Three lower bounds compared for a sextic potential in two dimensions

(a) A particle in two dimensions has H = −∇² + V with V = 2r⁶ (ħ²/2m = 1). E₀ is its lowest energy. Bound E₀ by a solvable potential, by a factorization and by Temple's inequality.
(b) E₀ is its lowest energy with angular momentum ℓ = 2. The rest is as in (a).

Bounds are rounded outwards (lower ones down, upper ones up), and energy variances are rounded up. Gaps, percentages and ratios of misses come from the rounded numbers as printed.

(a) The ground state has no node, so work among radial states. Here ∇²ψ = ψ″ + ψ′/r, with weight r.

The harmonic potential V₀ = 9r²/4 has levels eₙ = (3/2)(4n + 2). Since
  V − V₀ + 1 = 2r⁶ − 9r²/4 + 1 = 2r²(r² − 1/2)² + 2(r² − 11/16)² + 7/128 ≥ 0
min–max gives E₀ ≥ 3 − 1 = 2.

For real W(r), integrating ‖ψ′ + Wψ‖² by parts gives H = A†A + U, with A = d/dr + W and U = V + div W − W², where div W = W′ + W/r (it is enough to treat ψ that vanish near r = 0). As A†A ≥ 0, E₀ ≥ inf U, and a number lies under U if the difference can be written with no negative term. With W = br³ + ar, U = (2 − b²)r⁶ − 2abr⁴ + (4b − a²)r² + 2a, and inf U is largest near a = 1.48 and b = 0.817. For W = 4r³/5 + 37r/25,
  div W = 16r²/5 + 74/25 and W² = 16r⁶/25 + 296r⁴/125 + 1369r²/625
  U = 34r⁶/25 − 296r⁴/125 + 631r²/625 + 74/25
  U − 44/15 = 34r⁶/25 − 296r⁴/125 + 631r²/625 + 2/75 = (r² − 9/10)²(34r²/25 + 1/500) + (39/500)(r² − 17/30)² ≥ 0
so E₀ ≥ 44/15 > 2.933.

Let E₁ be the next level in this sector. The harmonic potential V₀ = 9r² has levels eₙ = 3(4n + 2). Since
  V − V₀ + 59/8 = 2r⁶ − 9r² + 59/8 = 2r²(r² − 5/4)² + 5(r² − 97/80)² + 31/1280 ≥ 0
min–max gives E₁ ≥ 18 − 59/8 = 85/8. If E₁ ≥ ρ, then (H − E₀)(H − ρ) ≥ 0, so a state of mean energy η < ρ and variance σ² gives Temple's bounds η − σ²/(ρ − η) ≤ E₀ ≤ η.

For ψ = (1 + r²)φ with φ = e^(−2r²), (H − 3)ψ = (2r⁸ + 2r⁶ − 16r⁴ + 5r² + 1)φ. Averaging over the normalized φ², ⟨rⁿ⁺²⟩/⟨rⁿ⟩ = (n + 2)/8, so ⟨r²⟩ = 1/4, ⟨r⁴⟩ = 1/8, ⟨r⁶⟩ = 3/32, ⟨r⁸⟩ = 3/32, ⟨r¹⁰⟩ = 15/128, ⟨r¹²⟩ = 45/256, ⟨r¹⁴⟩ = 315/1024 and ⟨r¹⁶⟩ = 315/512. Then
  ‖ψ‖² = ⟨r⁴ + 2r² + 1⟩ = 1/8 + 1/2 + 1 = 13/8
  (ψ, (H − 3)ψ) = ⟨2r¹⁰ + 4r⁸ − 14r⁶ − 11r⁴ + 6r² + 1⟩ = 15/64 + 3/8 − 21/16 − 11/8 + 3/2 + 1 = 27/64
  ‖(H − 3)ψ‖² = ⟨4r¹⁶ + 8r¹⁴ − 60r¹² − 44r¹⁰ + 280r⁸ − 156r⁶ − 7r⁴ + 10r² + 1⟩ = 315/128 + 315/128 − 675/64 − 165/32 + 105/4 − 117/8 − 7/8 + 5/2 + 1 = 111/32
so η = 3 + (27/64)/(13/8) = 339/104 and σ² = (111/32)/(13/8) − (27/104)² < 2.07. Thus E₀ ≥ 339/104 − 2.07/(85/8 − 339/104) > 2.978.

So 2.978 ≤ E₀ ≤ 3.260, a gap of 9.1% of the zero-point energy. Numerically (uncertified) E₀ ≈ 3.1031. On the same scale the lower bounds 2.000, 2.933 and 2.978 miss it by 36%, 5.5% and 4.0%, and the upper by 5.1%. Here Temple's inequality comes 0.1701/0.1251 ≈ 1.4 times closer than the factorization.

(b) Writing ψ = r²e^(2iθ)f(r) makes f a radial function in 6 dimensions, with ∇²f = f″ + 5f′/r and weight r⁵.

The harmonic potential V₀ = 9r² has levels eₙ = 3(4n + 6). Since
  V − V₀ + 59/8 = 2r⁶ − 9r² + 59/8 = 2r²(r² − 5/4)² + 5(r² − 97/80)² + 31/1280 ≥ 0
min–max gives E₀ ≥ 18 − 59/8 = 85/8.

For real W(r), integrating ‖f′ + Wf‖² by parts gives H = A†A + U, with A = d/dr + W and U = V + div W − W², where div W = W′ + 5W/r (it is enough to treat f that vanish near r = 0). With W = br² + a/r, U = 2r⁶ − b²r⁴ + (7b − 2ab)r + (4a − a²)/r², and inf U is largest near a = 0.396 and b = 2.52. For W = 5r²/2 + 2/(5r),
  div W = 35r/2 + 8/(5r²) and W² = 25r⁴/4 + 2r + 4/(25r²)
  U = 2r⁶ − 25r⁴/4 + 31r/2 + 36/(25r²)
  r²(U − 312/25) = 2r⁸ − 25r⁶/4 + 31r³/2 − 312r²/25 + 36/25 = (r − 6/5)²[(r − 2/3)²(2r⁴ + 2143r³/288 + 14681r²/1296 + 10139r/972 + 9/4) + 13r²/324 + 67r/2187] + 37r⁷/1440 + 1063r⁶/32400 ≥ 0
so E₀ ≥ 312/25 = 12.48.

The harmonic potential V₀ = 9r² has levels eₙ = 3(4n + 6). Since
  V − V₀ + 23/3 = 2r⁶ − 9r² + 23/3 = 2r²(r² − 1)² + 4(r² − 11/8)² + 5/48 ≥ 0
min–max gives E₁ ≥ 30 − 23/3 = 67/3.

For f = φ = e^(−5r²/3), (H − 20)f = (2r⁶ − 100r²/9)φ. Averaging over the normalized φ², ⟨rⁿ⁺²⟩/⟨rⁿ⟩ = 3(n + 6)/20, so ⟨r²⟩ = 9/10, ⟨r⁴⟩ = 27/25, ⟨r⁶⟩ = 81/50, ⟨r⁸⟩ = 729/250 and ⟨r¹²⟩ = 45927/3125. Then
  (f, (H − 20)f) = ⟨2r⁶ − 100r²/9⟩ = 81/25 − 10 = −169/25
  ‖(H − 20)f‖² = ⟨4r¹² − 400r⁸/9 + 10000r⁴/81⟩ = 183708/3125 − 648/5 + 400/3 = 586124/9375
so η = 20 − 169/25 = 331/25 and σ² = 586124/9375 − (169/25)² < 16.9. Thus E₀ ≥ 331/25 − 16.9/(67/3 − 331/25) > 11.38.

So 12.48 ≤ E₀ ≤ 13.24, a gap of 5.9% of the height above the bottom of the well. Numerically (uncertified) E₀ ≈ 12.870. On the same scale the lower bounds 10.62, 12.48 and 11.38 miss it by 17%, 3.0% and 12%, and the upper by 2.9%. Here the factorization comes 1.49/0.39 ≈ 3.8 times closer than Temple's inequality.